Anticommuting sets for a multi-spin Ising model in a transverse field on an infinite decorated chain of three sites per cell

Each site has a spin ½ with Pauli matrices X, Y, Z, and a string is a product of these. H is the sum of h over all shifts of the site numbers by multiples of 3. Enclose the ground-state energy per cell, e₀, for
  (a) h = 3Z₁Z₄Z₅ + 3Z₂Z₃Z₆ + 2Z₁Z₂Z₃ + 2Z₃Z₆Z₉ + 2Z₁Z₅Z₆ + 3Z₁Z₂Z₅ + 2Z₃Z₅Z₆ − 3X₁ − 2X₂ − 2X₃
  (b) h = −Z₁Z₄Z₅ − Z₂Z₃Z₆ − Z₁Z₂Z₃ − Z₃Z₆Z₉ − Z₁Z₅Z₆ − Z₁Z₂Z₅ − Z₃Z₅Z₆ − 2X₁ − 2X₂ − 2X₃
  (c) h = −Z₁Z₄Z₅ − 2Z₂Z₃Z₆ − Z₁Z₂Z₃ − Z₃Z₆Z₉ − Z₁Z₅Z₆ − Z₁Z₂Z₅ − 2Z₃Z₅Z₆ − 3X₁ − 3X₂ − X₃

Bounds are rounded outwards (lower ones down, upper ones up). Percentages come from the rounded numbers as printed.

(a) Giving each term its own lowest eigenvalue, e₀ ≥ −24. After averaging the state over shifts, a string and its shifts have the same mean. These terms anticommute:
  Z₁Z₄Z₅ with X₁, X₄, X₅
  Z₂Z₃Z₆ with X₂, X₃, X₆
  Z₁Z₂Z₃ with X₁, X₂, X₃
  Z₃Z₆Z₉ with X₃, X₆, X₉
  Z₁Z₅Z₆ with X₁, X₅, X₆
  Z₁Z₂Z₅ with X₁, X₂, X₅
  Z₃Z₅Z₆ with X₃, X₅, X₆
A sum Σ aP of mutually anticommuting strings squares to Σ a², so it is at least −√(Σ a²). Splitting the terms into such groups,
  −3X₁ + 3Z₁Z₂Z₅ ≥ −√(9 + 9) = −3√2
  −2X₃ + 3Z₂Z₃Z₆ ≥ −√(4 + 9) = −√13
  −2X₅ + 3Z₁Z₄Z₅ ≥ −√(4 + 9) = −√13
  2Z₁Z₂Z₃ + 2Z₁Z₅Z₆ + 2Z₃Z₅Z₆ + 2Z₃Z₆Z₉ ≥ −8 (term by term)
and e₀ ≥ −8 − 3√2 − 2√13 ≥ −19.4538.

Putting a = ⟨P⟩ gives Σ⟨P⟩² ≤ 1 on any such set. These inequalities can be added with weights, even where the sets overlap. The weighted sets
  2 × {Z₁Z₂Z₃, X₂}
  2 × {Z₁Z₂Z₅, X₁}
  1 × {Z₁Z₂Z₅, X₂}
  3 × {Z₁Z₄Z₅, X₁}
  2 × {Z₂Z₃Z₆, X₂}
  1 × {Z₂Z₃Z₆, X₃}
  2 × {Z₁Z₅Z₆, X₁}
  2 × {Z₃Z₅Z₆, X₃}
  2 × {Z₃Z₆Z₉, X₃}
add up to 3⟨Z₁Z₄Z₅⟩² + 3⟨Z₂Z₃Z₆⟩² + 2⟨Z₁Z₂Z₃⟩² + 2⟨Z₃Z₆Z₉⟩² + 2⟨Z₁Z₅Z₆⟩² + 3⟨Z₁Z₂Z₅⟩² + 2⟨Z₃Z₅Z₆⟩² + 7⟨X₁⟩² + 5⟨X₂⟩² + 5⟨X₃⟩² ≤ 17. By Cauchy–Schwarz, with each squared coupling divided by its coefficient in that sum,
  ⟨h⟩² ≤ 17·(9/3 + 9/3 + 4/2 + 4/2 + 4/2 + 9/3 + 4/2 + 9/7 + 4/5 + 4/5) = 11832/35,
so e₀ ≥ −18.3864.

For an upper bound, take the state (unnormalized, with Z = 1 on ↑), repeated every three sites:
  |↑↓↓⟩ + 7|↓↓↓⟩ on sites 1, 5 and 6, with ⟨X₁⟩ = 7/25, ⟨Z₁⟩ = ⟨Z₁Z₅Z₆⟩ = −24/25, ⟨X₅⟩ = ⟨X₆⟩ = 0, ⟨Z₅⟩ = ⟨Z₆⟩ = −1, ⟨Z₁Z₅⟩ = 24/25, ⟨Z₅Z₆⟩ = 1
A term's mean is the product of its parts' means in the blocks. This gives ⟨h⟩ = 3·(24/25)·(−24/25) + 3·(−1) + 2·(−24/25) + 2·(−1)·(−1)·(−1) + 2·(−24/25) + 3·(24/25)·(−1) + 2·(−1) − 3·(7/25) = −17.3248.

Hence −18.3864 ≤ e₀ ≤ −17.3248, a gap of 6.1% of the trial energy's depth below the spectrum's mean (at 0). A ring of 12 sites gives −17.562 (uncertified).

(b) Term by term, e₀ ≥ −13. Grouping the terms,
  −2X₁ − Z₁Z₂Z₃ ≥ −√(4 + 1) = −√5
  −2X₂ − Z₁Z₂Z₅ ≥ −√(4 + 1) = −√5
  −2X₃ − Z₂Z₃Z₆ ≥ −√(4 + 1) = −√5
  −Z₁Z₄Z₅ − Z₁Z₅Z₆ − Z₃Z₅Z₆ − Z₃Z₆Z₉ ≥ −4 (term by term)
and e₀ ≥ −4 − 3√5 ≥ −10.7083.

The weighted sets
  3 × {Z₁Z₂Z₃, X₂}
  1 × {Z₁Z₂Z₅, X₁}
  2 × {Z₁Z₂Z₅, X₂}
  3 × {Z₁Z₄Z₅, X₁}
  2 × {Z₂Z₃Z₆, X₂}
  1 × {Z₂Z₃Z₆, X₃}
  3 × {Z₁Z₅Z₆, X₁}
  3 × {Z₃Z₅Z₆, X₃}
  3 × {Z₃Z₆Z₉, X₃}
add up to 3⟨Z₁Z₄Z₅⟩² + 3⟨Z₂Z₃Z₆⟩² + 3⟨Z₁Z₂Z₃⟩² + 3⟨Z₃Z₆Z₉⟩² + 3⟨Z₁Z₅Z₆⟩² + 3⟨Z₁Z₂Z₅⟩² + 3⟨Z₃Z₅Z₆⟩² + 7⟨X₁⟩² + 7⟨X₂⟩² + 7⟨X₃⟩² ≤ 21. By Cauchy–Schwarz,
  ⟨h⟩² ≤ 21·(1/3 + 1/3 + 1/3 + 1/3 + 1/3 + 1/3 + 1/3 + 4/7 + 4/7 + 4/7) = 85,
so e₀ ≥ −√85 ≥ −9.2196.

For an upper bound, take these blocks side by side, repeated every three sites:
  5|↑⟩ + |↓⟩ on site 1, with ⟨X₁⟩ = 5/13, ⟨Z₁⟩ = 12/13
  7|↑↑⟩ + |↑↓⟩ + |↓↑⟩ on sites 2 and 3, with ⟨X₂⟩ = ⟨X₃⟩ = 14/51, ⟨Z₂⟩ = ⟨Z₃⟩ = 49/51, ⟨Z₂Z₃⟩ = 47/51
This gives ⟨h⟩ = −(12/13)·(12/13)·(49/51) − (47/51)·(49/51) − (12/13)·(47/51) − (49/51)·(49/51)·(49/51) − (12/13)·(47/51) − (12/13)·(49/51)·(49/51) − (49/51)·(47/51) − 2·(5/13) − 2·(14/51) − 2·(14/51) ≤ −7.8971.

Hence −9.2196 ≤ e₀ ≤ −7.8971, a gap of 17% of the trial energy's depth below the spectrum's mean (at 0). A ring of 12 sites gives −7.961.

(c) Term by term, e₀ ≥ −16. Grouping the terms,
  −3X₁ − Z₁Z₂Z₃ ≥ −√(9 + 1) = −√10
  −3X₂ − 2Z₂Z₃Z₆ ≥ −√(9 + 4) = −√13
  −X₃ − 2Z₃Z₅Z₆ ≥ −√(1 + 4) = −√5
  −Z₁Z₂Z₅ − Z₁Z₄Z₅ − Z₁Z₅Z₆ − Z₃Z₆Z₉ ≥ −4 (term by term)
and e₀ ≥ −4 − √5 − √10 − √13 ≥ −13.0039.

The weighted sets
  1 × {Z₁Z₂Z₃, X₁}
  1 × {Z₁Z₂Z₅, X₁}
  1 × {Z₁Z₄Z₅, X₁}
  2 × {Z₂Z₃Z₆, X₂}
  1 × {Z₁Z₅Z₆, X₁}
  2 × {Z₃Z₅Z₆, X₅}
  1 × {Z₃Z₆Z₉, X₃}
add up to ⟨Z₁Z₄Z₅⟩² + 2⟨Z₂Z₃Z₆⟩² + ⟨Z₁Z₂Z₃⟩² + ⟨Z₃Z₆Z₉⟩² + ⟨Z₁Z₅Z₆⟩² + ⟨Z₁Z₂Z₅⟩² + 2⟨Z₃Z₅Z₆⟩² + 4⟨X₁⟩² + 4⟨X₂⟩² + ⟨X₃⟩² ≤ 9. By Cauchy–Schwarz,
  ⟨h⟩² ≤ 9·(1 + 4/2 + 1 + 1 + 1 + 1 + 4/2 + 9/4 + 9/4 + 1) = 261/2,
so e₀ ≥ −3√58/2 ≥ −11.4237.

For an upper bound, take these blocks side by side, repeated every three sites:
  3|↑⟩ + |↓⟩ on site 1, with ⟨X₁⟩ = 3/5, ⟨Z₁⟩ = 4/5
  5|↑↑⟩ + |↑↓⟩ on sites 3 and 5, with ⟨X₃⟩ = 0, ⟨Z₃⟩ = 1, ⟨X₅⟩ = 5/13, ⟨Z₅⟩ = ⟨Z₃Z₅⟩ = 12/13
This gives ⟨h⟩ = −(4/5)·(4/5)·(12/13) − 2·(12/13) − (4/5)·(12/13) − 1 − (4/5)·(12/13) − (4/5)·(12/13)·(12/13) − 2·(12/13) − 3·(3/5) − 3·(5/13) ≤ −10.3955.

Hence −11.4237 ≤ e₀ ≤ −10.3955, a gap of 9.9% of the trial energy's depth below the spectrum's mean (at 0). A ring of 12 sites gives −10.489.